Raising a lower bound with T1 and T2 operators, a few at a time: 6 electrons in 5 orbitals of metaboric acid with its O1–B bond stretched to 1.50 Å

Metaboric acid (BHO₂, SMILES OB=O, with its heavy atoms numbered from the left), with its O1–B bond stretched from 1.30 to 1.50 Å. Bond lengths in Å: B–O3 1.20. We keep 6 electrons in 5 localized RHF/6-31G* orbitals, and freeze the other 16. Filled in the mean field: 1 = sp(O1), 2 = σ(O1–B), 3 = π(B–O3). Empty: 4 = σ*(O1–B), 5 = π*(B–O3).

Let a_p and b_p remove an up and a down electron from orbital p, and E_pq = a_p†a_q + b_p†b_q. Then H = Σ h_pq E_pq + ½ Σ (pq|rs) (E_pq E_rs − δ_qr E_ps) is defined by these rounded integrals, with h_pq = h_qp and (pq|rs) = (qp|rs) = (rs|pq). Any others are set to zero. That can drop small repulsion integrals, apart from their mean field, which we add to h. With that and the rounding, this H is only a model of the active space. Energies are in millihartree.
h11 = −3169, h22 = −3461, h33 = −2106, h44 = −2277, h55 = −1888, h12 = −298, h13 = −24, h14 = −69, h15 = 131, h23 = −18, h24 = −352, h25 = 3, h34 = −3, h35 = −62, h45 = 40
(11|11) = 859, (11|22) = 590, (11|33) = 204, (11|44) = 510, (11|55) = 300, (22|22) = 805, (22|33) = 269, (22|44) = 653, (22|55) = 392, (33|33) = 645, (33|44) = 304, (33|55) = 466, (44|44) = 595, (44|55) = 415, (55|55) = 477
(12|12) = 40, (14|14) = 33, (15|15) = 22, (23|23) = 2, (24|24) = 159, (25|25) = 18, (34|34) = 7, (35|35) = 113, (45|45) = 43
(11|12) = 47, (11|13) = −3, (11|14) = −20, (11|15) = −98, (11|23) = 5, (11|24) = 163, (11|25) = −8, (11|34) = 2, (11|35) = 39, (11|45) = −27, (22|12) = 27, (22|13) = 7, (22|14) = 36, (22|15) = −34, (22|23) = 3, (22|24) = 132, (22|25) = −4, (22|34) = 7, (22|35) = 61, (22|45) = −20, (33|12) = −2, (33|13) = −11, (33|14) = 20, (33|15) = 24, (33|24) = −45, (33|25) = 2, (33|34) = −12, (33|35) = −131, (33|45) = 10, (44|12) = 12, (44|13) = 7, (44|14) = 31, (44|15) = −19, (44|24) = 57, (44|25) = −4, (44|34) = 8, (44|35) = 61, (44|45) = −9, (55|12) = 3, (55|13) = 2, (55|14) = 27, (55|15) = 17, (55|23) = 2, (55|24) = −51, (55|25) = 8, (55|34) = −3, (55|35) = −2, (55|45) = −6
(12|14) = 19, (12|15) = −12, (12|23) = 4, (12|24) = 23, (12|25) = 3, (12|34) = −5, (12|45) = −20, (13|14) = 2, (13|15) = 2, (13|24) = −4, (13|34) = 2, (13|35) = 10, (13|45) = 2, (14|15) = 5, (14|23) = −2, (14|24) = −10, (14|25) = −8, (14|34) = 3, (14|35) = 5, (14|45) = 2, (15|23) = −2, (15|24) = −39, (15|34) = 2, (15|35) = −2, (15|45) = 9, (23|24) = 3, (23|25) = 6, (23|34) = −4, (23|45) = −10, (24|25) = −7, (24|35) = −12, (24|45) = −11, (25|34) = −9, (25|35) = 2, (25|45) = −23, (34|35) = 8, (34|45) = 14, (35|45) = −6

E₀ is the lowest energy of this finite-basis H for N↑ = 3 up and N↓ = 3 down electrons. Write u_p = a_p†a_p and d_p = b_p†b_p for the occupations. ⟨H⟩ is linear in the moments, the expectation values of normal-ordered products, which make up the reduced density matrices (RDMs). As H is real, we can take the state to be real, so that a product and its adjoint have the same moment. We also average every state over exchanging up and down, so that ⟨d1⟩ = ⟨u1⟩ and so on. Minimizing ⟨H⟩ over all values of the moments that meet a chosen set of necessary conditions is a semidefinite program, and gives a lower bound (the variational 2-RDM method, or bootstrap).

The N-representability conditions that we impose are:
- Sum rules: ⟨(N↑ − 3)X⟩ = ⟨(N↓ − 3)X⟩ = 0, where X is 1, a_p†a_q or b_p†b_q.
- The square O†O has ⟨O†O⟩ ≥ 0 for every real combination O of the operators in a chosen basis, so that their moment matrix ⟨A†B⟩ is positive semidefinite. It has a block for each way of changing N↑ and N↓, up to exchanging them: a†a (with b†b and 1), a†b, aa, ba, a†a†, a†b†, a and a†. Complete blocks give the P (pair), Q (hole pair) and G (particle–hole) conditions.

For a cubic operator O, the three-body terms cancel in the anticommutator {O†, O} = O†O + OO†, which we take as its square. So ⟨{O†, O}⟩ ≥ 0 is one more condition on the same moments (Erdahl). Cubic operators in the basis get blocks of their own, with entries ⟨{A†, B}⟩. The blocks are a†aa (with b†ba) and b†aa, which if complete give the T2 condition, and aaa and baa, which give T1.

This H is small enough to diagonalize, so we do that first. To make a trial state, we take the main kets of the exact lowest state, and optimize and round their amplitudes. This trial state, which we don't normalize, gives an upper bound. In its kets, pq creates the singlet pair a_p†b_q† + a_q†b_p†, and pp creates a_p†b_p†.
ψ = 1000|11 22 33⟩ − 112|11 22 55⟩ − 83|11 33 44⟩ + 27|11 22 35⟩ − 21|22 33 44⟩ − 19|12 33 44⟩ + 15|15 24 33⟩ − 11|11 22 45⟩ − 10|11 23 45⟩ + 10|11 44 55⟩ − 10|22 33 55⟩ + 8|15 22 33⟩ − 7|11 24 33⟩ − 7|11 33 55⟩ − 6|12 33 45⟩ + 6|14 22 33⟩ − 6|22 33 45⟩ + 5|11 22 34⟩ + 4|13 22 45⟩ − 4|13 22 55⟩ − 3|11 35 44⟩ + 3|13 22 44⟩ + 3|15 33 44⟩ − 2|11 22 44⟩ − 2|11 24 35⟩ − 2|11 25 33⟩ − 2|12 33 55⟩ + 2|12 44 55⟩ + 2|22 44 55⟩ − 2|24 33 55⟩ + |11 23 55⟩ + |11 24 55⟩ − |13 24 55⟩ − |14 22 35⟩ + |25 33 44⟩
Its energy is U ≈ −11025.748, and its correlation energy, counted from its first ket, is 31. The orbitals hold 2.00, 1.98, 1.97, 0.02 and 0.03 electrons. By the gap we mean U minus the lower bound, and by a gain or loss a rise or fall of the lower bound. We also use E₀ to judge our progress and decide when to stop.

We start with every linear and quadratic operator in the basis. The bound is then −11026.706.

At each step we look for single operators or small groups that would rule out the current minimizer, and shortlist them, mainly by cheap estimates that use ψ. We try each candidate by solving again, and keep the one that raises the bound most per operator. Those that we show or work through are picked afterwards: the winner, and a sample that favours large gains and violations. Choices are made before rounding, and ties or very near ties are broken arbitrarily. Gains, losses and computed bounds follow from the rounded gaps, so a very small gain or loss shows as zero. Moments, matrix entries, weights and other diagnostics are each rounded from unrounded values, so they can disagree in the last digits, or show as zero when small. Numbers are computed in floating point unless they are called proved. Proved bounds are rounded outwards, and the windows between them come from the printed numbers, as do percentages. By the minimizer we mean the optimal moments, taken near their analytic centre if they aren't unique.

The dual solution is a certificate: it writes ⟨H⟩ as the bound plus nonnegative terms, such as weighted squares. A term's slack is its value in ψ, so the slacks add up to the gap and show where the bound, or ψ, falls short. In a tight certificate, an operator's square can therefore have a large weight only if the operator nearly annihilates ψ. A certificate's split into squares isn't unique, so squares that we quote in different places can come from different splits. If a square averages to −v at the minimizer, forcing it up to zero should raise the bound by about kv²/2, where k is its stiffness. A new operator often gains more than that, since it allows other squares too. One extra solve gives the stiffness of every square: 1/k = gᵀ(∇²Φ)⁻¹g, where g is the gradient of that average with respect to the independent moments, and Φ = −μ Σ log det is the interior-point solver's barrier, summed over the blocks and scalar inequalities, at the central path's point with μ = gap/200.

Step 1. The gap is 0.958. We try 12 candidates, and show 8.
Terms with most slack, taking at most one from each block: the square of a1†a2 + b1†b2 − 0.59 a5†a4 − 1.26 + … with weight 116 has 0.23; the square of a2†a4† − 0.29 a1†a5† + 0.23 a3†a5† + 0.05 a1†a2† + … with weight 566 has 0.09.
(a) The minimizer has ⟨u4d4⟩ = 0.0089 (0.0080 in ψ) and ⟨a2†b5†b4a3⟩ = 0.0039 (0.0020 in ψ; coefficient −40 in ⟨H⟩, counting every term with this moment). For A = b4†a4a2 and B = b5†a4a3,
⟨{A†, A}⟩ = ⟨u4⟩ + ⟨u2u4⟩ − ⟨u2d4⟩ − ⟨u4d4⟩ = 0.00027
⟨{A†, B}⟩ = −⟨a2†b5†b4a3⟩ = −0.0039, ⟨{B†, B}⟩ = ⟨u5⟩ + ⟨u3u4⟩ − ⟨u3d5⟩ − ⟨u4d5⟩ = 0.019
So O = A + 0.2B has ⟨{O†, O}⟩ = −0.00053, against 0.00056 in ψ.
Adding b4†a4a2 and b5†a4a3 would give the enlarged matrix the lowest eigenvalue −0.00049, whose eigenvector's square has stiffness 320000, which suggests a gain of 0.038. They gain 0.042, though neither helps alone.
(b) The minimizer has ⟨a2†b5†b4a3⟩ = 0.0039 (0.0020 in ψ; coefficient −40 in ⟨H⟩). For A = b2†a4a2, B = b2†a4a1 and C = b3†a5a2,
⟨{A†, A}⟩ = ⟨u2⟩ + ⟨u2u4⟩ − ⟨u2d2⟩ − ⟨u2d4⟩ = 0.00057
⟨{A†, B}⟩ = ⟨u4a1†a2⟩ − ⟨d2a1†a2⟩ = 0.0016, ⟨{B†, B}⟩ = ⟨u2⟩ + ⟨u1u4⟩ − ⟨u1d2⟩ − ⟨u2d4⟩ = 0.008
⟨{A†, C}⟩ = −⟨a2†b5†b4a3⟩ = −0.0039, ⟨{B†, C}⟩ = 0, ⟨{C†, C}⟩ = ⟨u3⟩ + ⟨u2u5⟩ − ⟨u2d3⟩ − ⟨u3d5⟩ = 0.018
So O = A − 0.2B + 0.2C has ⟨{O†, O}⟩ = −0.00059, against 0.00036 in ψ.
Adding b2†a4a1, b2†a4a2 and b3†a5a2 would give eigenvalue −0.00052 and stiffness 650000, so we expect 0.088. They gain 0.087, though none of them helps alone.
Gains from other candidates: a2†a5a3, b3†b2a5 and b4†b5a5 → 0.102; a2†a5a3 and b4†b5a5 → 0.045; b4a3a1, b3a4a3 and b2a5a3 → 0.065; b4a4a2, b5a4a2 and b4a4a3 → 0.041; b5a4a2 and b4a4a3 → 0.028; b5a4a2, b4a4a3 and b2a5a4 → 0.039.
We keep a2†a5a3, b3†b2a5 and b4†b5a5. Since b4†b5a5 takes an electron from the nearly empty π*(B–O3), and its adjoint takes an electron from the nearly empty σ*(O1–B), both nearly annihilate ψ, and its square averages to only 0.020 there. The new certificate has b4†b5a5 in the square of a2†a5a3 + 0.16 b4†b5a5 + 0.09 b3†b2a5, with weight 342.

Step 2. The gap is 0.856. We try 30 candidates, and show 8.
(a) The minimizer has ⟨a2†b5†b4a3⟩ = 0.0030 (0.0020 in ψ; coefficient −40 in ⟨H⟩). For A = a2†a5a3, B = b4†b5a5, C = b3†b2a5 and D = a4†a3a1,
⟨{A†, A}⟩ = ⟨u2⟩ − ⟨u2u3⟩ − ⟨u2u5⟩ + ⟨u3u5⟩ = 0.00061
⟨{A†, B}⟩ = −⟨a2†b5†b4a3⟩ = −0.00299, ⟨{B†, B}⟩ = ⟨u4⟩ − ⟨u4u5⟩ − ⟨u4d5⟩ + ⟨u5d5⟩ = 0.0193
⟨{A†, C}⟩ = −⟨a2†b2†b3a3⟩ = −0.00164, ⟨{B†, C}⟩ = ⟨a2†a4†a5a3⟩ = 0.0001, ⟨{C†, C}⟩ = ⟨u3⟩ − ⟨u2u3⟩ + ⟨u2d5⟩ − ⟨u3d5⟩ = 0.019
⟨{A†, D}⟩ = −⟨a1†a2†a5a4⟩ = 0.0165, ⟨{B†, D}⟩ = 0, ⟨{C†, D}⟩ = 0, ⟨{D†, D}⟩ = ⟨u4⟩ + ⟨u1u3⟩ − ⟨u1u4⟩ − ⟨u3u4⟩ = 0.98
So O = A + 0.2B + 0.1C − 0.02D has ⟨{O†, O}⟩ = −0.00022, against 0.00055 in ψ.
Adding a4†a3a1 would give eigenvalue −0.00027 and stiffness 5100000, so we expect 0.19. It gains 0.105.
(b) The minimizer has ⟨a2†b2†b5a5⟩ = −0.016 (−0.007 in ψ; coefficient 36 in ⟨H⟩) and ⟨a2†b5†b4a3⟩ = 0.0030 (0.0020 in ψ; coefficient −40 in ⟨H⟩). For A = a2†a5a3, B = b4†b5a5 and C = b5†b2a3,
⟨{A†, A}⟩ = ⟨u2⟩ − ⟨u2u3⟩ − ⟨u2u5⟩ + ⟨u3u5⟩ = 0.00061
⟨{A†, B}⟩ = −⟨a2†b5†b4a3⟩ = −0.00299, ⟨{B†, B}⟩ = ⟨u4⟩ − ⟨u4u5⟩ − ⟨u4d5⟩ + ⟨u5d5⟩ = 0.0193
⟨{A†, C}⟩ = ⟨a2†b2†b5a5⟩ = −0.0165, ⟨{B†, C}⟩ = 0, ⟨{C†, C}⟩ = ⟨u5⟩ − ⟨u2u5⟩ + ⟨u2d3⟩ − ⟨u3d5⟩ = 0.98
So O = A + 0.15B + 0.02C has ⟨{O†, O}⟩ = −0.00012, against 0.00068 in ψ.
Adding b5†b2a3 would give eigenvalue −0.00014 and stiffness 2000000, so we expect 0.020. It gains 0.031.
Gains from other candidates: a2†a4a3 → 0.021; a4†a5a1 → 0.006; a4†a5a3 → 0.016; b3†b1a3 → 0.007; b3†b1a5 → 0.005; b5†b1a3 → 0.004.
We keep a4†a3a1, which takes two electrons from sp(O1) and π(B–O3) and puts one into σ*(O1–B). To see why a2†a5a3 and a4†a3a1 go together, note that a2†a5a3|15 24 33⟩ = a4†a3a1|11 22 33⟩. These kets have amplitudes 15 and 1000 in ψ, so they cancel in a2†a5a3 − 0.015 a4†a3a1. Its square averages to 0.00047 in ψ, against 0.00069 for a2†a5a3 alone. The new certificate has a4†a3a1 in the square of a2†a5a3 + 0.14 b4†b5a5 + 0.08 b3†b2a5 − 0.015 a4†a3a1, with weight 479.

Step 3. The gap is 0.751. We try 30 candidates, and show 6.
Slack in each block or other part of the certificate, leaving out any that rounds to zero: a†a 0.29, a†b 0.06, ba 0.04, a†a† 0.06, a†b† 0.15, a†aa 0.15.
The minimizer has ⟨a2†b2†b5a5⟩ = −0.016 (−0.007 in ψ; coefficient 36 in ⟨H⟩) and ⟨a2†b5†b4a3⟩ = 0.0027 (0.0020 in ψ; coefficient −40 in ⟨H⟩). For A = a2†a5a3, B = b4†b5a5, C = b5†b2a3 and D = a4†a3a1,
⟨{A†, A}⟩ = ⟨u2⟩ − ⟨u2u3⟩ − ⟨u2u5⟩ + ⟨u3u5⟩ = 0.000719
⟨{A†, B}⟩ = −⟨a2†b5†b4a3⟩ = −0.00268, ⟨{B†, B}⟩ = ⟨u4⟩ − ⟨u4u5⟩ − ⟨u4d5⟩ + ⟨u5d5⟩ = 0.0193
⟨{A†, C}⟩ = ⟨a2†b2†b5a5⟩ = −0.0156, ⟨{B†, C}⟩ = 0, ⟨{C†, C}⟩ = ⟨u5⟩ − ⟨u2u5⟩ + ⟨u2d3⟩ − ⟨u3d5⟩ = 0.98
⟨{A†, D}⟩ = −⟨a1†a2†a5a4⟩ = 0.0149, ⟨{B†, D}⟩ = 0, ⟨{C†, D}⟩ = −⟨a1†b5†b2a4⟩ = 0.00, ⟨{D†, D}⟩ = ⟨u4⟩ + ⟨u1u3⟩ − ⟨u1u4⟩ − ⟨u3u4⟩ = 0.98
So O = A + 0.14B + 0.02C − 0.015D has ⟨{O†, O}⟩ = −0.00011, against 0.00044 in ψ.
Adding b5†b2a3 would give eigenvalue −0.00014 and stiffness 2200000, so we expect 0.022. It gains 0.036.
Other candidates:
add | lowest eigenvector of the enlarged matrix | eigenvalue −v | eigenvector's square in ψ | k | kv²/2 | gain
a2†a4a3 | a2†a5a3 + 0.1 b4†b5a5 + 0.08 b3†b2a5 + 0.07 a2†a4a3 + … | −0.000092 | 0.00023 | 6900000 | 0.029 | 0.037
b2†b5a3 | a2†a5a3 + 0.2 b2†b5a3 + 0.1 b4†b5a5 + 0.08 b3†b2a5 + … | −0.000025 | 0.00030 | 2500000 | 0.001 | 0.003
b3†b5a3 | a2†a5a3 + 0.1 b4†b5a5 + 0.1 b3†b5a3 + 0.08 b3†b2a5 + … | −0.000020 | 0.00029 | 11000000 | 0.002 | 0.006
b4†b3a4 | a2†a5a3 + 0.1 b4†b5a5 + 0.1 b4†b3a4 + 0.08 b3†b2a5 + … | −0.000010 | 0.00030 | 33000000 | 0.002 | 0.004
b5†b2a5 | a2†a5a3 + 0.2 b5†b2a5 + 0.1 b4†b5a5 + 0.04 b3†b2a5 + … | −0.000041 | 0.00032 | 13000000 | 0.011 | 0.016
We keep a2†a4a3, which takes two electrons from π(B–O3) and σ*(O1–B) and puts one into σ(O1–B). Since a2†a4a3 puts an electron into the nearly full σ(O1–B), and its adjoint puts an electron into the nearly full π(B–O3), both nearly annihilate ψ, and its square averages to only 0.021 there. The new certificate has a2†a4a3 in the square of a2†a5a3 + 0.13 b4†b5a5 + 0.08 b3†b2a5 + 0.05 a2†a4a3 + …, with weight 537.

Step 4. The gap is 0.714. We try 31 candidates, and show 6.
The minimizer has ⟨a2†b2†b5a5⟩ = −0.015 (−0.007 in ψ; coefficient 36 in ⟨H⟩). For A = a2†a5a3, B = b4†b5a5, C = b5†b2a3 and D = a4†a3a1,
⟨{A†, A}⟩ = ⟨u2⟩ − ⟨u2u3⟩ − ⟨u2u5⟩ + ⟨u3u5⟩ = 0.000735
⟨{A†, B}⟩ = −⟨a2†b5†b4a3⟩ = −0.00255, ⟨{B†, B}⟩ = ⟨u4⟩ − ⟨u4u5⟩ − ⟨u4d5⟩ + ⟨u5d5⟩ = 0.0193
⟨{A†, C}⟩ = ⟨a2†b2†b5a5⟩ = −0.0154, ⟨{B†, C}⟩ = 0, ⟨{C†, C}⟩ = ⟨u5⟩ − ⟨u2u5⟩ + ⟨u2d3⟩ − ⟨u3d5⟩ = 0.98
⟨{A†, D}⟩ = −⟨a1†a2†a5a4⟩ = 0.0150, ⟨{B†, D}⟩ = 0, ⟨{C†, D}⟩ = −⟨a1†b5†b2a4⟩ = 0.00, ⟨{D†, D}⟩ = ⟨u4⟩ + ⟨u1u3⟩ − ⟨u1u4⟩ − ⟨u3u4⟩ = 0.98
So O = A + 0.13B + 0.016C − 0.015D has ⟨{O†, O}⟩ = −0.000073, against 0.00034 in ψ.
Adding b5†b2a3 would give eigenvalue −0.00014 and stiffness 2200000, so we expect 0.022. It gains 0.039.
Other candidates:
add | eigenvector | −v | in ψ | k | kv²/2 | gain
a4†a5a3, b3†b5a3, b4†b5a3 | 0.9 a2†a5a3 − 0.2 b4†b5a3 + 0.2 a4†a5a3 + 0.1 b3†b5a3 + … | −0.00011 | 0.00021 | 2300000 | 0.014 | 0.034
a4†a5a3, b5†b3a4, b5†b2a5 | 0.9 a2†a5a3 + 0.3 b5†b2a5 + 0.1 b4†b5a5 + 0.1 a4†a5a3 + … | −0.000071 | 0.00025 | 6900000 | 0.017 | 0.029
b2†b1a5 | a2†a5a3 + 0.1 b4†b5a5 + 0.08 b3†b2a5 + 0.07 b2†b1a5 + … | −0.000013 | 0.00022 | 27000000 | 0.002 | 0.005
b4†b1a3 | a2†a5a3 + 0.1 b4†b5a5 + 0.08 b3†b2a5 − 0.009 b4†b1a3 + … | −0.000080 | 0.00017 | 12000000 | 0.038 | 0.039
b1†a4a2, b4†a5a4 | 0.8 b4†a5a4 − 0.6 b1†a4a2 | −0.00018 | 0.00022 | 260000 | 0.004 | 0.004
We keep b5†b2a3, which takes two electrons from σ(O1–B) and π(B–O3) and puts one into π*(B–O3). The new certificate has b5†b2a3 in the square of a2†a5a3 + 0.13 b4†b5a5 + 0.05 a2†a4a3 + 0.01 b5†b2a3 + …, with weight 549, and its cross terms with b5†b2a3 supply 11 of the coefficient 36 of ⟨a2†b2†b5a5⟩ in ⟨H⟩.

Step 5. The gap is 0.675. We try 31 candidates, and show 10.
Terms with most slack: the square of a2†a5a3 + 0.13 b4†b5a5 + 0.05 a2†a4a3 + … with weight 549 has 0.12; the square of a1†a2 + b1†b2 + 0.65 u5 − 1.25 + … with weight 76 has 0.12.
add | eigenvector | −v | in ψ | k | kv²/2 | gain
u1a3 | a2†a5a3 + 0.1 b4†b5a5 + 0.05 a2†a4a3 + 0.003 u1a3 + … | −0.000012 | 0.00021 | 30000000 | 0.002 | 0.004
a4†a5a3 | a2†a5a3 + 0.1 b4†b5a5 + 0.1 a4†a5a3 + 0.05 a2†a4a3 + … | −0.000011 | 0.00021 | 38000000 | 0.002 | 0.005
b2†b5a3 | a2†a5a3 + 0.2 b2†b5a3 + 0.1 b4†b5a5 + 0.05 a2†a4a3 + … | −0.000055 | 0.00024 | 970000 | 0.001 | 0.005
b2†b5a3, b4†b5a3 | 0.9 a2†a5a3 + 0.2 b2†b5a3 − 0.2 b4†b5a3 + 0.1 b4†b5a5 + … | −0.00013 | 0.00027 | 790000 | 0.007 | 0.023
b3†b1a3 | a2†a5a3 + 0.1 b3†b1a3 + 0.1 b4†b5a5 + 0.05 a2†a4a3 + … | −0.000027 | 0.00020 | 21000000 | 0.008 | 0.011
b4†b1a3 | a2†a5a3 + 0.1 b4†b5a5 + 0.06 a2†a4a3 − 0.01 b4†b1a3 + … | −0.000089 | 0.00017 | 11000000 | 0.044 | 0.043
b4†b5a3 | a2†a5a3 − 0.2 b4†b5a3 + 0.1 b4†b5a5 + 0.06 a2†a4a3 + … | −0.000070 | 0.00025 | 3100000 | 0.008 | 0.018
b4†b2a5 | a2†a5a3 + 0.1 b4†b5a5 + 0.05 a2†a4a3 + 0.03 b4†b2a5 + … | −0.000016 | 0.00021 | 28000000 | 0.004 | 0.006
b5†b1a3 | a2†a5a3 + 0.1 b4†b5a5 + 0.06 a2†a4a3 − 0.005 b5†b1a3 + … | −0.000020 | 0.00021 | 22000000 | 0.004 | 0.007
b5†b1a5 | a2†a5a3 + 0.1 b4†b5a5 − 0.1 b5†b1a5 + 0.05 a2†a4a3 + … | −0.000032 | 0.00021 | 18000000 | 0.009 | 0.013
We keep b4†b1a3, which takes two electrons from sp(O1) and π(B–O3) and puts one into σ*(O1–B).

Step 6. The gap is 0.632. We try 31 candidates, and show 8.
add | eigenvector | −v | in ψ | k | kv²/2 | gain
a2†a3a1 | a2†a5a3 + 0.1 b4†b5a5 − 0.08 a2†a3a1 + 0.06 a2†a4a3 + … | −0.000045 | 0.00015 | 11000000 | 0.011 | 0.020
a2†a5a1 | a2†a5a3 − 0.2 a2†a5a1 + 0.1 b4†b5a5 + 0.04 a2†a4a3 + … | −0.000080 | 0.00015 | 2400000 | 0.008 | 0.019
u2a3 | a2†a5a3 + 0.1 b4†b5a5 + 0.06 a2†a4a3 + 0.004 u2a3 + … | −0.000016 | 0.00015 | 26000000 | 0.003 | 0.006
a4†a5a3 | a2†a5a3 + 0.1 b4†b5a5 + 0.1 a4†a5a3 + 0.06 a2†a4a3 + … | −0.000013 | 0.00015 | 38000000 | 0.003 | 0.007
a4†a5a3, b3†b5a3, b4†b5a3 | a2†a5a3 − 0.2 b4†b5a3 + 0.2 a4†a5a3 + 0.09 b4†b5a5 + … | −0.000092 | 0.00016 | 2700000 | 0.011 | 0.028
b3†b5a3 | a2†a5a3 + 0.1 b4†b5a5 + 0.08 b3†b5a3 + 0.06 a2†a4a3 + … | −0.000013 | 0.00015 | 19000000 | 0.002 | 0.004
b4†b2a3 | a2†a5a3 + 0.1 b4†b5a5 + 0.1 a2†a4a3 + 0.011 b4†b2a3 + … | −0.000072 | 0.00012 | 10000000 | 0.026 | 0.034
b1†a4a2, b4†a5a4 | 0.8 b4†a5a4 − 0.6 b1†a4a2 | −0.00014 | 0.00022 | 270000 | 0.003 | 0.003
We keep b4†b2a3, which takes two electrons from σ(O1–B) and π(B–O3) and puts one into σ*(O1–B).

Step 7. The gap is 0.598. We try 31 candidates, and show 6.
add | eigenvector | −v | in ψ | k | kv²/2 | gain
a2†a3a1 | a2†a5a3 + 0.1 b4†b5a5 + 0.08 a2†a4a3 − 0.08 a2†a3a1 + … | −0.000045 | 0.00011 | 11000000 | 0.011 | 0.020
a2†a5a1 | a2†a5a3 − 0.2 a2†a5a1 + 0.1 b4†b5a5 + 0.06 a2†a4a3 + … | −0.000084 | 0.00012 | 2300000 | 0.008 | 0.019
b2†b5a3 | a2†a5a3 + 0.2 b2†b5a3 + 0.1 b4†b5a5 + 0.09 a2†a4a3 + … | −0.000021 | 0.00015 | 1600000 | <0.001 | 0.001
b4†b1a4 | a2†a5a3 + 0.1 b4†b5a5 + 0.09 a2†a4a3 + 0.08 b4†b1a4 + … | −0.0000052 | 0.00011 | 74000000 | 0.001 | 0.003
b5†b1a3 | a2†a5a3 + 0.1 b4†b5a5 + 0.1 a2†a4a3 − 0.006 b5†b1a3 + … | −0.000038 | 0.00010 | 15000000 | 0.011 | 0.017
b1†a4a2, b4†a5a4, b5†a5a2 | 0.8 b4†a5a4 − 0.6 b1†a4a2 + 0.2 b5†a5a2 | −0.00026 | 0.00019 | 320000 | 0.011 | 0.009
We keep a2†a3a1, which takes two electrons from sp(O1) and π(B–O3) and puts one into σ(O1–B).

Step 8. The gap is 0.578. We try 48 candidates, and show 6.
add | eigenvector | −v | in ψ | k | kv²/2 | gain
a4†a5a3, b2†b5a3 | 0.6 a2†a5a3 − 0.6 a4†a5a3 + 0.5 b2†b5a3 − 0.2 a2†a3a1 + … | −0.00012 | 0.00036 | 240000 | 0.002 | 0.001
d1a3 | a2†a5a3 + 0.1 b4†b5a5 + 0.09 a2†a4a3 + 0.004 d1a3 + … | −0.000017 | 0.000091 | 25000000 | 0.004 | 0.007
b4†b5a3 | a2†a5a3 − 0.2 b4†b5a3 + 0.09 b4†b5a5 + 0.08 a2†a4a3 + … | −0.000069 | 0.00014 | 2700000 | 0.006 | 0.016
b5†b1a3 | a2†a5a3 + 0.1 b4†b5a5 + 0.1 a2†a4a3 − 0.006 b5†b1a3 + … | −0.000035 | 0.000083 | 16000000 | 0.010 | 0.015
b5†b1a5 | a2†a5a3 + 0.1 b4†b5a5 − 0.1 b5†b1a5 + 0.09 a2†a4a3 + … | −0.000029 | 0.000091 | 21000000 | 0.009 | 0.014
b1†a4a2, b4†a5a4, b5†a5a2 | 0.8 b4†a5a4 − 0.6 b1†a4a2 + 0.2 b5†a5a2 | −0.00027 | 0.00020 | 290000 | 0.011 | 0.008
We keep b4†b5a3, which takes two electrons from π(B–O3) and π*(B–O3) and puts one into σ*(O1–B). The new certificate has b4†b5a3 in the square of a2†a5a3 + 0.11 b4†b5a5 + 0.09 a2†a4a3 − 0.07 b4†b5a3 + …, with weight 672, and its cross terms with b4†b5a3 supply −8.4 of the coefficient −44 of ⟨a2†b5†b4a4⟩ in ⟨H⟩.

Step 9. The gap is 0.562. We try 31 candidates, and show 9.
add | eigenvector | −v | in ψ | k | kv²/2 | gain
a2†a5a1 | a2†a5a3 − 0.2 a2†a5a1 + 0.1 b4†b5a5 − 0.07 b4†b5a3 + … | −0.00010 | 0.00012 | 1900000 | 0.010 | 0.017
u4a5, d4a5 | a2†a5a3 + 0.1 b4†b5a5 − 0.09 b4†b5a3 + 0.08 u4a5 + … | −0.000011 | 0.00010 | 13000000 | 0.001 | 0.002
b1†b5a3 | a2†a5a3 + 0.1 b4†b5a5 + 0.1 b1†b5a3 + 0.09 a2†a4a3 + … | −0.000019 | 0.00011 | 9500000 | 0.002 | 0.006
b2†b5a3 | a2†a5a3 + 0.2 b2†b5a3 − 0.1 b4†b5a3 + 0.1 b4†b5a5 + … | −0.000034 | 0.00016 | 730000 | <0.001 | 0.001
b3†b1a3 | a2†a5a3 + 0.1 b4†b5a5 + 0.1 b3†b1a3 + 0.09 a2†a4a3 + … | −0.000018 | 0.000090 | 37000000 | 0.006 | 0.009
b3†b1a5 | a2†a5a3 + 0.1 b4†b5a5 + 0.09 a2†a4a3 − 0.05 b3†b1a5 + … | −0.000032 | 0.000090 | 19000000 | 0.010 | 0.014
b5†b1a3 | a2†a5a3 + 0.1 b4†b5a5 + 0.09 a2†a4a3 − 0.006 b5†b1a3 + … | −0.000035 | 0.000089 | 17000000 | 0.010 | 0.016
b5†b1a5 | a2†a5a3 − 0.1 b5†b1a5 + 0.1 b4†b5a5 + 0.08 a2†a4a3 + … | −0.000032 | 0.00010 | 20000000 | 0.010 | 0.015
b1†a4a2, b4†a5a4 | 0.8 b4†a5a4 − 0.6 b1†a4a2 | −0.00010 | 0.00022 | 280000 | 0.001 | 0.001
We keep a2†a5a1, which takes two electrons from sp(O1) and π*(B–O3) and puts one into σ(O1–B).

Step 10. The gap is 0.545. We try 48 candidates, and show 8.
Slack by part: a†a 0.26, a†b 0.04, ba 0.04, a†a† 0.04, a†b† 0.11, a†aa 0.06.
add | eigenvector | −v | in ψ | k | kv²/2 | gain
a4†a5a3, b4†b3a4, b5†b4a5 | a2†a5a3 + 0.1 a4†a5a3 + 0.1 b4†b5a5 − 0.09 a2†a5a1 + … | −0.000017 | 0.00011 | 20000000 | 0.003 | 0.007
a5†a4a2, b4†b1a4, b4†b3a4 | a2†a5a3 + 0.1 b4†b1a4 + 0.1 b4†b5a5 + 0.08 a2†a4a3 + … | −0.000013 | 0.00010 | 35000000 | 0.003 | 0.006
b3†b1a5 | a2†a5a3 + 0.1 b4†b5a5 + 0.08 a2†a4a3 − 0.04 b3†b1a5 + … | −0.000027 | 0.000075 | 22000000 | 0.008 | 0.013
b4†b1a4, b4†b2a4, b4†b3a4 | a2†a5a3 + 0.1 b4†b5a5 + 0.09 b4†b1a4 + 0.08 a2†a4a3 + … | −0.000011 | 0.000094 | 52000000 | 0.003 | 0.006
b5†b1a3 | a2†a5a3 + 0.1 b4†b5a5 + 0.09 a2†a4a3 − 0.006 b5†b1a3 + … | −0.000029 | 0.000074 | 20000000 | 0.008 | 0.014
b5†b1a5 | a2†a5a3 − 0.1 b5†b1a5 + 0.1 b4†b5a5 + 0.08 a2†a4a3 + … | −0.000029 | 0.000086 | 21000000 | 0.009 | 0.014
b1†a4a2, b4†a4a3, b4†a5a4 | 0.8 b4†a5a4 − 0.5 b1†a4a2 + 0.3 b4†a4a3 | −0.00018 | 0.00021 | 230000 | 0.004 | 0.003
b1†a4a2, b4†a5a4, b5†a5a2 | 0.8 b4†a5a4 − 0.6 b1†a4a2 + 0.2 b5†a5a2 | −0.00022 | 0.00020 | 310000 | 0.008 | 0.007
We keep b5†b1a3, which takes two electrons from sp(O1) and π(B–O3) and puts one into π*(B–O3).

Step 11. The gap is 0.531. We try 48 candidates, and show 8.
add | eigenvector | −v | in ψ | k | kv²/2 | gain
a2†a5a4 | a2†a5a3 + 0.1 b4†b5a5 + 0.08 a2†a4a3 + 0.005 a2†a5a4 + … | −0.000021 | 0.000073 | 17000000 | 0.004 | 0.007
d2a3 | a2†a5a3 + 0.1 b4†b5a5 + 0.09 a2†a4a3 + 0.005 d2a3 + … | −0.000021 | 0.000068 | 21000000 | 0.005 | 0.008
d1a3 | a2†a5a3 + 0.1 b4†b5a5 + 0.09 a2†a4a3 + 0.004 d1a3 + … | −0.000020 | 0.000068 | 23000000 | 0.005 | 0.008
b1†b5a3 | a2†a5a3 + 0.1 b1†b5a3 + 0.1 b4†b5a5 + 0.09 a2†a4a3 + … | −0.000024 | 0.000080 | 7400000 | 0.002 | 0.007
b2†b5a3 | 0.9 a2†a5a3 + 0.3 b2†b5a3 − 0.1 b4†b5a3 + 0.1 b4†b5a5 + … | −0.000071 | 0.00017 | 390000 | 0.001 | 0.002
b4†b1a4 | a2†a5a3 + 0.1 b4†b5a5 + 0.09 a2†a4a3 + 0.08 b4†b1a4 + … | −0.0000058 | 0.000073 | 90000000 | 0.002 | 0.003
b1†a4a2, b4†a5a4, b5†a5a2 | 0.8 b4†a5a4 − 0.6 b1†a4a2 + 0.2 b5†a5a2 | −0.00022 | 0.00020 | 310000 | 0.008 | 0.007
b4a5a2, b4a4a3, b2a5a4 | 0.8 b2a5a4 − 0.5 b4a5a2 + 0.09 b4a4a3 | −0.000061 | 0.00012 | 410000 | 0.001 | 0.001
We keep d2a3, which takes two electrons from σ(O1–B) and π(B–O3) and puts one into σ(O1–B).

Step 12. The gap is 0.523. We try 48 candidates, and show 9.
add | eigenvector | −v | in ψ | k | kv²/2 | gain
a1†a5a3 | a2†a5a3 − 0.2 a1†a5a3 + 0.1 b4†b5a5 + 0.09 a2†a4a3 + … | −0.000024 | 0.000075 | 20000000 | 0.006 | 0.011
b1†b5a3 | a2†a5a3 + 0.1 b4†b5a5 + 0.1 b1†b5a3 + 0.09 a2†a4a3 + … | −0.000014 | 0.000071 | 11000000 | 0.001 | 0.005
b2†b5a3 | 0.9 a2†a5a3 + 0.3 b2†b5a3 − 0.1 b4†b5a3 + 0.1 b4†b5a5 + … | −0.000093 | 0.00019 | 320000 | 0.001 | 0.003
b4†b1a1 | a2†a5a3 + 0.1 b4†b5a5 + 0.09 a2†a4a3 + 0.002 b4†b1a1 + … | −0.0000035 | 0.000062 | 150000000 | 0.001 | 0.003
b4†b3a3 | a2†a5a3 + 0.1 b4†b5a5 − 0.1 b4†b5a3 + 0.006 b4†b3a3 + … | −0.000011 | 0.000065 | 58000000 | 0.004 | 0.006
b4†b3a4 | a2†a5a3 + 0.1 b4†b5a5 + 0.09 a2†a4a3 + 0.06 b4†b3a4 + … | −0.0000029 | 0.000065 | 110000000 | <0.001 | 0.002
b1†a4a2, b4†a5a4, b5†a5a2 | 0.8 b4†a5a4 − 0.6 b1†a4a2 + 0.2 b5†a5a2 | −0.00022 | 0.00019 | 310000 | 0.008 | 0.007
b4†a5a4, b5†a4a2, b5†a5a2 | 0.7 b4†a5a4 − 0.6 b5†a4a2 + 0.4 b5†a5a2 | −0.00013 | 0.00047 | 210000 | 0.002 | 0.002
b5a4a2, b4a4a3, b2a5a4 | 0.7 b5a4a2 − 0.7 b2a5a4 − 0.1 b4a4a3 | −0.00012 | 0.00025 | 94000 | 0.001 | 0.001
We keep a1†a5a3, which takes two electrons from π(B–O3) and π*(B–O3) and puts one into sp(O1).

Step 13. The gap is 0.512. We try 48 candidates, and show 10.
add | eigenvector | −v | in ψ | k | kv²/2 | gain
a2†a5a4 | a2†a5a3 + 0.1 b4†b5a5 − 0.1 a1†a5a3 + 0.005 a2†a5a4 + … | −0.000021 | 0.000063 | 16000000 | 0.004 | 0.007
b1†b2a4 | a2†a5a3 − 0.1 a1†a5a3 + 0.1 b4†b5a5 − 0.04 b1†b2a4 + … | −0.0000032 | 0.000061 | 130000000 | 0.001 | 0.002
b2†b5a3 | 0.9 a2†a5a3 + 0.3 b2†b5a3 − 0.1 b4†b5a3 + 0.1 b4†b5a5 + … | −0.000087 | 0.00018 | 320000 | 0.001 | 0.002
b3†b4a3 | a2†a5a3 + 0.1 b4†b5a5 − 0.1 a1†a5a3 − 0.05 b3†b4a3 + … | −0.0000032 | 0.000065 | 86000000 | <0.001 | 0.001
d4a4 | a2†a5a3 − 0.1 a1†a5a3 + 0.1 b4†b5a5 − 0.016 d4a4 + … | −0.0000025 | 0.000060 | 140000000 | <0.001 | 0.001
b5†b4a2, b5†b2a4, b5†b2a5 | a2†a5a3 + 0.2 b5†b2a5 − 0.1 b5†b2a4 − 0.1 a1†a5a3 + … | −0.000013 | 0.000089 | 23000000 | 0.002 | 0.005
b5†b4a5 | a2†a5a3 − 0.1 a1†a5a3 + 0.1 b4†b5a5 − 0.09 b5†b4a5 + … | −0.000013 | 0.000082 | 33000000 | 0.003 | 0.006
b1†a4a2, b4†a5a4, b5†a5a2 | 0.8 b4†a5a4 − 0.6 b1†a4a2 + 0.2 b5†a5a2 | −0.00019 | 0.00019 | 310000 | 0.006 | 0.005
b5a4a2, b4a5a2, b2a5a4 | 0.8 b2a5a4 − 0.5 b5a4a2 − 0.3 b4a5a2 | −0.000077 | 0.00032 | 180000 | 0.001 | 0.000
b5a4a2, b4a4a3, b2a5a4 | 0.7 b5a4a2 − 0.7 b2a5a4 − 0.1 b4a4a3 | −0.00012 | 0.00025 | 92000 | 0.001 | 0.000
We keep a2†a5a4, which takes two electrons from σ*(O1–B) and π*(B–O3) and puts one into σ(O1–B).

At steps 1 and 7 we also tried adding many operators at once and pruning them, but got no better small group. With 15 operators added, the bound is −11026.253 and the gap is 0.505. We stop here, after trying two more steps and undoing them, because they gain little per operator. The first one's best candidate, b1†b5a3, would gain only 0.007. Adding many operators at once and pruning them gives no better small group.

To judge what completing one block would gain, we can add up kv²/2 over the negative eigenvectors that it would have at the last minimizer:
block | lowest eigenvalue | Σ kv²/2 | gain
a†aa | −0.0017 | 2.2 | 0.479
b†aa | −0.0011 | 0.46 | 0.424
aaa | 0 | 0 | 0.000
baa | −0.0010 | 0.40 | 0.365
Completing every cubic block would leave a gap of 0.026.

Call an orbital full if it holds over 1.5 electrons in ψ, empty if under 0.5, and otherwise half-full. This is what the bound loses when a whole class of operators is taken out of the basis, leaving aside the constant and any linear operators:
takes electrons from | puts them into | operators | loss
empty, full | full | 5 | 0.453
full, full | full | 2 | 0.030
empty, empty | full | 1 | 0.007
full, full | empty | 5 | 0.281
empty, full | empty | 1 | 0.019
empty, empty | empty | 1 | 0.310

The sum-of-squares certificate for the conditions that we chose, rounded to rational numbers and verified in exact arithmetic, proves E₀ ≥ −11026.254. These are some of its main squares:
weight | operator | slack
648 | a2†a4 + 0.51 b2†b4 − 0.27 a1†a5 + 0.42 + … | 0.05
482 | b2†b4 − 0.29 b1†b5 − 0.19 u5 + 0.28 + … | 0.03
463 | a3†b3† − 0.39 a3†b5† − 0.39 a5†b3† + 0.09 a5†b5† + … | 0.003
335 | a2†b2† + 0.26 a1†b2† + 0.26 a2†b1† + 0.12 a1†b4† + … | 0.01
90 | a3†b5 − 0.81 a2†b4 + 0.22 a5†b5 − 0.21 a4†b4 + … | 0.01
701 | a2†a5a3 − 0.11 a1†a5a3 + 0.11 b4†b5a5 + 0.08 a2†a4a3 + … | 0.04
Note that a3†b3†|11 22 55⟩ = a5†b5†|11 22 33⟩. These kets have amplitudes −112 and 1000 in ψ, so they cancel in a3†b3† + 0.11 a5†b5†. Its square averages to 0.00025 in ψ, against 0.013 for a3†b3† alone.

With the trial state, we have proved −11026.254 ≤ E₀ ≤ −11025.748, a window of 0.506, or 1.6% of ψ's correlation energy. Our earlier diagonalization gave E₀ ≈ −11025.774, so the lower bound is off by 0.480 and the upper by 0.026.